Ground-state energy of a 1:2 mixture of parallel dipoles with Z = 3 and 4 in 2 dimensions

Classical parallel dipoles of the species P and Q, with moments Z = 3 and 4, fill a plane in the proportions 1:2. The pair energy is Z_i Z_j/r³. The dipoles are normal to the plane, and there is one per unit area on average. Bound E₀, the infimum of the energy per formula unit PQ₂ over all periodic arrangements, with any cell.

Bounds are rounded outwards (lower ones down, upper ones up). Gaps and other differences come from the printed bounds.

Write 1/r³ = (2/√π) ∫ √τ exp(−τr²) dτ. Each Gaussian is nonnegative and so is its transform, so it contributes at least the larger of 0 and ½[(121/3)π/τ − 41], from the mean density and ΣZ² = 41. They cross at τ = (121/123)π. Integrating gives Onsager's smearing bound, E₀ ≥ (4π/3) × 41 × (121/123)^(3/2) ≥ 167.5.

A crystal with the energy ε per particle at density 1 has ερ^(3/2) at density ρ. Coexisting crystals at equal pressure then have the mean energy ⟨ε^(2/5)⟩^(5/2), so the table gives ε^(2/5). It has the pure crystals and the best compounds tried (overall or for this composition), whose free parameters are tuned within a range.
formula | structure type | if unmixed | change | value, at most
P | triangular | – | – | 4.374208
Q | triangular | – | – | 5.506180
PQ₂ | centred honeycomb | 5.128856 | −0.00010 | 5.128752
PQ₂ | double rows (b/a = 5.09) | 5.128856 | 0.0010 | 5.129858
PQ₂ | snub square | 5.128856 | 0.060 | 5.189092
P₂Q | centred honeycomb | 4.751532 | −0.00070 | 4.750831
P₃Q | centred kagome | 4.657201 | 0.00074 | 4.657945
The lowest combination with the right composition is (3/2) Q + (1/2) P₂Q, with E ≤ 178.690. Here P₂Q is p6mm with a = 1.791, Q at (0, 0), P at (1/3, 2/3).

More generally, replace each pair energy by a smooth h_ij(r) that is no larger. If the matrix of Fourier transforms ĥ_ij(k) is positive semidefinite, the sum of h over all pairs and self-pairs is a sum of squares over k, so keeping k = 0 alone gives E₀ ≥ [Σ n_i n_j ĥ_ij(0)/3 − Σ n_i h_ii(0)]/2, where n = 1, 2. A semidefinite program takes h_ij as a Gaussian-smoothed pair energy plus a polynomial in r² times a Gaussian, and interval arithmetic verifies it. Its dual is the relaxed optimum, a set of neighbour shells (uncertified, and counted only above 0.02 neighbours) that no crystal need have. The table has the nearest shell of each kind of pair. Gaps are relative to the size of the upper bound.
method | P around P | Q around P | Q around Q | lower bound | gap | seconds (per Gaussian width)
Gaussians | – | – | – | 167.5 | 6.3% | –
degree 3 | – | 6.02 at 1.06 | 3.41 at 1.12 | 178.180 | 0.29% | 0.7
degree 7 | 5.71 at 1.86 | 5.7 at 1.06 | 3.35 at 1.11 | 178.517 | 0.097% | 0.97
degree 15 | 4.27 at 1.80 | 5.68 at 1.06 | 3.32 at 1.11 | 178.550 | 0.078% | 1.6
degree 25 | 4.3 at 1.80 | 5.68 at 1.06 | 3.32 at 1.11 | 178.550 | 0.078% | 4.6
So 178.550 ≤ E₀ ≤ 178.690. For comparison, Q has 6 Q around Q at 1.11; P₂Q has 3 P around P at 1.03, 3 Q around P at 1.03 and 6 Q around Q at 1.79.

Do the species mix? For one species with Z = 1 at density 1, the same method proves an energy ε of at least 4.4463725 per particle. By scaling, a fully separated state, whatever its crystals, has E ≥ 3[Σ n (Z²ε)^(2/5)/3]^(5/2) ≥ 178.719, and the pure crystals above give E ≤ 178.720. The combination above is lower, so mixing saves between 0.029 and 0.17 per formula unit.